Which of P, Q, G, T1 and T2 are needed: 6 electrons in 6 orbitals of NiSi at 2.75 Å

NiSi, with its nuclei 2.75 Å apart along z. We keep 6 electrons in 6 localized ROHF/def2-SVP orbitals of the triplet, and freeze the other 36. Filled in the mean field: 1 = d(Ni), 2 = πx(Ni–Si). Half filled: 3 = σ(Ni–Si), 4 = py(Si). Empty: 5 = πx*(Ni–Si), 6 = σ*(Ni–Si).

H = Σ h_pq E_pq + ½ Σ (pq|rs)(E_pq E_rs − δ_qr E_ps), where E_pq = a_p†a_q + b_p†b_q, and a and b annihilate up and down electrons. Our bounds are for this finite model, defined by these rounded integrals, with h_pq = h_qp, (pq|rs) = (qp|rs) = (rs|pq) and all others zero. All energies are in millihartree.
h11 = −2810, h22 = −2629, h33 = −1721, h44 = −1332, h55 = −1653, h66 = −1588, h13 = 445, h16 = 27, h25 = −643, h36 = −144
(11|11) = 769, (11|22) = 651, (11|33) = 332, (11|44) = 198, (11|55) = 314, (11|66) = 335, (22|22) = 645, (22|33) = 316, (22|44) = 210, (22|55) = 329, (22|66) = 317, (33|33) = 308, (33|44) = 278, (33|55) = 294, (33|66) = 241, (44|44) = 351, (44|55) = 296, (44|66) = 198, (55|55) = 340, (55|66) = 229, (66|66) = 263
(12|12) = 31, (13|13) = 83, (14|14) = 2, (15|15) = 9, (16|16) = 12, (23|23) = 10, (24|24) = 4, (25|25) = 142, (26|26) = 6, (34|34) = 15, (35|35) = 13, (36|36) = 38, (45|45) = 16, (46|46) = 6, (56|56) = 6
(11|13) = −189, (11|16) = −4, (11|25) = 230, (11|36) = 53, (22|13) = −143, (22|16) = −1, (22|25) = 218, (22|36) = 40, (33|13) = −10, (33|16) = −17, (33|25) = 21, (33|36) = −26, (44|13) = 34, (44|16) = −20, (44|25) = −48, (44|36) = −50, (55|13) = −9, (55|16) = −17, (55|25) = 5, (55|36) = −32, (66|13) = −38, (66|16) = 2, (66|25) = 59, (66|36) = 17
(12|15) = 14, (12|23) = −6, (12|26) = 2, (12|35) = −8, (12|56) = 2, (13|16) = −2, (13|25) = −92, (13|36) = −34, (14|34) = 5, (14|46) = −2, (15|23) = −7, (15|26) = 1, (15|35) = 1, (15|56) = −2, (16|25) = 8, (16|36) = 9, (23|26) = 2, (23|35) = −4, (23|56) = 4, (24|45) = −7, (25|36) = 43, (26|35) = 2, (34|46) = −6, (35|56) = −5

We want the energy E of the lowest triplet to within 5. In which order should the standard conditions be added, and which make others redundant? The variational 2-RDM (two-electron reduced density matrix) lower bound, or bootstrap, is a semidefinite program. Its unknowns are the one- and two-body moments (expectation values), and it minimizes ⟨H⟩ under conditions that the true state meets. The moments that it finds, the minimizer, need not be those of any state. They can be taken real, and averaged over spin rotations and the changes of orbitals' signs that leave H unchanged. For an open shell, averaging over rotations makes the program smaller but the bound weaker. They obey the sum rules ⟨N⟩ = 6, ⟨E_pq N⟩ = 6⟨E_pq⟩ and ⟨S²⟩ = 2. The usual conditions are ⟨O†O⟩ ≥ 0 for every O that removes two electrons (the P condition), adds two (Q) or moves one (G), and each splits into a singlet and a triplet block by the spin of O. We start with G alone. We leave aside doublet T2, which is by far the largest block. At each step we try several further conditions, and keep the cheapest that meets the target, or else the cheapest that gains at least half as much as the best.

For orbital 1, say, α1 = a1†a1, β1 = b1†b1, α1′ = 1 − α1, n1 = E11, m1 = 2 − n1, q1 = n1 − 1, and s1 projects on single occupation. A configuration lists the number of electrons in each orbital. The upper bound comes from a truncated configuration-interaction (CI) trial state, here CI in the configurations 212100, 211101, 202110, 201111, 111102, 210102, 112101 and 210120, at −7873.475. Its main configurations, with their weights rounded down, are 212100 67.5%, 211101 15.6%, 202110 12.5%, 201111 2.8%, 210102 0.88%, 111102 0.40%. We build several such states with the help of full CI, which is affordable here, and pick one with a small error. Full CI also guides the search, by showing how much is left to gain. Numbers are computed in floating point unless they are called proved. Proved bounds are rounded outwards. Unproved energies and gains can be off by 1 in their last digit, as we round them so that they add up. Working uses the printed numbers, an expectation value given without working uses the unrounded moments, and a 0 may be a small number rounded.

Step 1. G alone gives −7954.017, which leaves a gap of 80.542. We show a few of the moments, rounded, in units of 10⁻³. We mostly pick ones that differ a lot from the trial state's, or that a test below depends on.
moment | meaning | trial state | minimizer
m1 | holes in d(Ni) | 5 | 449
n5 | electrons in πx*(Ni–Si) | 155 | 695
q4 | excess electrons in py(Si) | 0 | −353
s4 | py(Si) singly occupied | 1000 | 874
E52² | a pair from πx(Ni–Si) to πx*(Ni–Si) | 0 | −374
E64² | a pair from py(Si) to σ*(Ni–Si) | 0 | −247
E31E52 | electrons from d(Ni) to σ(Ni–Si) and from πx(Ni–Si) to πx*(Ni–Si) | 0 | 155
Against the trial state, the minimizer changes the terms of H that move no electrons by +39.52. Among the others, it saves most on moving a pair from πx(Ni–Si) to πx*(Ni–Si) (−53.17), then two electrons from d(Ni) and πx(Ni–Si) to σ(Ni–Si) and πx*(Ni–Si) (−27.82), then a pair from d(Ni) to σ(Ni–Si) (−21.68).

To find the numbered tests, we scan thousands of simple inequalities at the minimizer, and pick a few that it breaks, favouring short ones with a large estimated gain.

(1) This tests a diagonal element of P on py(Si), with u = a4b4.
⟨u†u⟩ = ⟨α4β4⟩ = −113, which is impossible. The trial state gives 0.

(2) An orbital that is empty or doubly occupied acts as a spin ½ (Anderson's pseudospin), which adding a pair flips. W = ¼[(n4 − 1)(n6 − 1) − (E46² + E64²)] is a product of the pseudospins of py(Si) and σ*(Ni–Si). It is ¼ or −¾ if neither is singly occupied, and otherwise 0. So W ≤ ¼(1 − s4).
⟨¼(1 − s4) − W⟩ = ⟨¼ + ¼ q4 − ¼ s4 − ¼ q4n6 + ½ E64²⟩ = 250 + ¼(−353) − ¼(874) − ¼(−92) + ½(−247) ≈ −157, which is impossible. The trial state gives 0.

Erdahl's T1 condition is ⟨O†O + OO†⟩ ≥ 0 for any sum O of products of three annihilators. The three-body terms cancel. T2 is like T1, but for products of a creator followed by two annihilators. Doublet or quartet limits O to that spin.
A condition's cost is its number of Lagrange multipliers: one for an equation or inequality, and r(r + 1)/2 for each spin block with r rows, which makes 2034 for P, Q and G. Its least eigenvalue is that of its matrix at the current minimizer, in the moments' units, with a row for each distinct product of operators. Its gain is the rise in the bound when we add it and solve again.
condition | cost | least eigenvalue | gain
singlet P | 231 | −662 | 28.007
triplet P | 120 | −23 | 0.729
singlet Q | 231 | −694 | 42.085
triplet Q | 120 | 25 | 0.000
doublet T1 | 2485 | −645 | 31.551
quartet T1 | 210 | −7.5 | 0.025
quartet T2 | 4095 | −174 | 3.712
We keep singlet Q, and the gap falls to 38.457.

Step 2.
moment | meaning | trial state | minimizer
n5 | electrons in πx*(Ni–Si) | 155 | 599
q4 | excess electrons in py(Si) | 0 | −382
E43² | a pair from σ(Ni–Si) to py(Si) | 0 | −82
E52² | a pair from πx(Ni–Si) to πx*(Ni–Si) | 0 | −400
E63q4 | an electron from σ(Ni–Si) to σ*(Ni–Si), times excess electrons in py(Si) | 0 | −211

(3) This tests the amplitude for moving an electron from σ(Ni–Si) to σ*(Ni–Si) with the T2 operators u = b6†a4b4 and v = b3†a4b4, writing (u,v) for ⟨u†v + vu†⟩.
(u,u) = ⟨α4β4β6′ + α4′β4′β6⟩ = ⟨β6 + α4β4 − α4β6 − β4β6⟩ = 137 + (−111) − 64 − 41 = −79, which is already impossible
(v,v) = ⟨β3′α4β4 + β3α4′β4′⟩ = ⟨β3 − β3α4 − β3β4 + α4β4⟩ = 761 − 191 − 247 + (−111) = 212
(u,v) = ⟨b6†b3 − b6†b3α4 − b6†b3β4⟩ = 230 − 80 − 45 = 105
For O = 2u − v, (O,O) = 4(−79) + 212 − 4(105) = −524, which is impossible. The trial state gives 0.

(4) This tests the amplitude for moving a pair from σ(Ni–Si) to py(Si) with the P operators u = a4b4 and v = a3b3.
⟨u†u⟩ = ⟨α4β4⟩ = −111, which is already impossible
⟨v†v⟩ = ⟨α3β3⟩ = 591
⟨u†v⟩ = ⟨a4†b4†b3a3⟩ = −41
For O = 20u + v, ⟨O†O⟩ = 400(−111) + 591 + 40(−41) = −45449, which is impossible. The trial state gives 801.

condition | cost | least eigenvalue | gain
singlet P | 231 | −178 | 22.133
triplet P | 120 | −34 | 2.477
triplet Q | 120 | −10 | 0.080
doublet T1 | 2485 | −153 | 15.255
quartet T1 | 210 | −36 | 1.114
quartet T2 | 4095 | −44 | 1.088
The last addition has raised the gain of triplet P from 0.729 to 2.477. We keep singlet P, and the gap falls to 16.324.

Step 3.
moment | meaning | trial state | minimizer
n5 | electrons in πx*(Ni–Si) | 155 | 567
s2 | πx(Ni–Si) singly occupied | 847 | 464
q3n6 | excess electrons in σ(Ni–Si) times electrons in σ*(Ni–Si) | −16 | −129
E52² | a pair from πx(Ni–Si) to πx*(Ni–Si) | 0 | −330
E63m3 | an electron from σ(Ni–Si) to σ*(Ni–Si), times holes in σ(Ni–Si) | −51 | 80

(5) This tests the amplitude for moving an electron from σ(Ni–Si) to σ*(Ni–Si) with the T2 operators u = b6†a3a6, v = b3†a3a6 and w = b4†a4a6.
(u,u) = ⟨α3α6β6′ + α3′α6′β6⟩ = ⟨β6 + α3α6 − α3β6 − α6β6⟩ = 143 + (−4) − 82 − 21 = 36
(v,v) = ⟨α3β3′α6 + α3′β3α6′⟩ = ⟨β3 − α3β3 + α3α6 − β3α6⟩ = 708 − 510 + (−4) − 82 = 112
(w,w) = ⟨α4β4′α6 + α4′β4α6′⟩ = ⟨β4 − α4β4 + α4α6 − β4α6⟩ = 364 − 3 + 48 − 76 = 333
(u,v) = ⟨b6†b3 − b6†b3α3 − b6†b3α6⟩ = 234 − 194 − (−35) = 75
(u,w) = ⟨−a4†b6†b4a3⟩ = −17
(v,w) = ⟨−a3†b4†b3a4⟩ = 75
For O = 5u − 3v + w, (O,O) = 25(36) + 9(112) + 333 − 30(75) + 10(−17) − 6(75) = −629, which is impossible. The trial state gives 262.

(6) This tests the amplitude for moving an electron from σ(Ni–Si) to σ*(Ni–Si) with the P operators u = a3a6, v = a1a6 and w = a1a3.
⟨u†u⟩ = ⟨α3α6⟩ = −4, which is already impossible
⟨v†v⟩ = ⟨α1α6⟩ = ⟨α6 − α1′α6⟩ = 143 − 38 = 105
⟨w†w⟩ = ⟨α1α3⟩ = ⟨α3 − α1′α3⟩ = 708 − 84 = 624
⟨u†v⟩ = ⟨a3†a1α6⟩ = −22
⟨u†w⟩ = ⟨−a6†a1α3⟩ = 17
⟨v†w⟩ = ⟨a6†a3 − a6†a3α1′⟩ = 234 − 11 = 223
For O = 5u + 3v − w, ⟨O†O⟩ = 25(−4) + 9(105) + 624 + 30(−22) − 10(17) − 6(223) = −699, which is impossible. The trial state gives 328.

condition | cost | least eigenvalue | gain
triplet P | 120 | −21 | 0.905
triplet Q | 120 | −3.9 | 0.004
doublet T1 | 2485 | −53 | 3.518
quartet T1 | 210 | −16 | 0.111
quartet T2 | 4095 | −39 | 1.835
The last addition has raised the gain of quartet T2 from 1.088 to 1.835. We keep doublet T1, and the gap falls to 12.806.

Step 4. The unit is now 10⁻⁴.
moment | meaning | trial state | minimizer
n5 | electrons in πx*(Ni–Si) | 1548 | 6495
s4 | py(Si) singly occupied | 10000 | 6332
m1q3 | holes in d(Ni) times excess electrons in σ(Ni–Si) | 12 | 1379
E52² | a pair from πx(Ni–Si) to πx*(Ni–Si) | 0 | −2877
E63m3 | an electron from σ(Ni–Si) to σ*(Ni–Si), times holes in σ(Ni–Si) | −505 | 562
Against the trial state, the minimizer changes the terms of H that move no electrons by +80.48. Among the others, it saves most on moving a pair from πx(Ni–Si) to πx*(Ni–Si) (−40.86), then two electrons from d(Ni) and πx(Ni–Si) to σ(Ni–Si) and πx*(Ni–Si) (−28.42), then two electrons from πx(Ni–Si) and σ(Ni–Si) to πx*(Ni–Si) and σ*(Ni–Si) (−20.70).

(7) X = α3 + α6 − α1′ takes integer values, so X(X − 1) ≥ 0.
⟨½X(X − 1)⟩ = ⟨α1′ − α1′α3 − α1′α6 + α3α6⟩ = 1237 − 1069 − 342 + (−5) = −179, which is impossible. The trial state gives 48.

(8) This tests the amplitude for moving an electron from σ(Ni–Si) to σ*(Ni–Si) with the T2 operators u = b6†a3a6, v = b3†a3a6 and w = b1†a1a6.
(u,u) = ⟨α3α6β6′ + α3′α6′β6⟩ = ⟨β6 + α3α6 − α3β6 − α6β6⟩ = 1390 + (−5) − 961 − 188 = 236
(v,v) = ⟨α3β3′α6 + α3′β3α6′⟩ = ⟨β3 − α3β3 + α3α6 − β3α6⟩ = 7184 − 5210 + (−5) − 961 = 1008
(w,w) = ⟨α1β1′α6 + α1′β1α6′⟩ = ⟨α1′ − α1′β1′ − α1′α6 + β1′α6⟩ = 1237 − 140 − 342 + 342 = 1097
(u,v) = ⟨b6†b3 − b6†b3α3 − b6†b3α6⟩ = 2378 − 2097 − (−308) = 589
(u,w) = ⟨−a1†b6†b1a3⟩ = 68
(v,w) = ⟨−a1†b3†b1a3⟩ = −212
For O = 6u − 3v − w, (O,O) = 36(236) + 9(1008) + 1097 − 36(589) − 12(68) + 6(−212) = −4627, which is impossible. The trial state gives 4259.

condition | cost | least eigenvalue | gain
triplet P | 120 | −142 | 0.439
triplet Q | 120 | −7.8 | 0.001
quartet T1 | 210 | −179 | 0.331
quartet T2 | 4095 | −289 | 1.256
The last addition has raised the gain of quartet T1 from 0.111 to 0.331. We keep quartet T2, and the gap falls to 11.550.

In one more step we solve with 3 conditions, but find none that narrows the gap, so we stop.

The bound falls short of the target.

T2′ extends T2 by letting each of its two squares add its own single annihilators, on any of the same orbitals, to O.
We are left with singlet G, triplet G, singlet Q, singlet P, doublet T1 and quartet T2, which cost 8374 and leave 11.550. For comparison, P, Q and G leave 15.419, and all nine blocks leave 11.550. Adding all of T2′ to those, at a cost of 30201, would leave 8.572.

For the member of the multiplet with Sz = S, which S₊ annihilates, instead of the average over rotations, P, Q and G alone would cost 5772 and leave an energy gap of 7.092.

For the conditions that we kept, the Lagrange multipliers write H as a constant plus terms with nonnegative expectation values (a sum-of-squares certificate, too long to print). Rounding them and the trial state, checking in exact arithmetic and rounding the result outwards proves −7885.026 ≤ E ≤ −7873.475.
Evaluating the certificate in the trial state shows where the remaining gap is, rounded so as to add up: 5.429 in singlet G, 0.569 in singlet Q, 2.566 in singlet P, 2.508 in doublet T1 and 0.478 in quartet T2. The other condition has under 0.001. Full CI gives −7876.810, so 3.335 of the gap is the trial state's own error.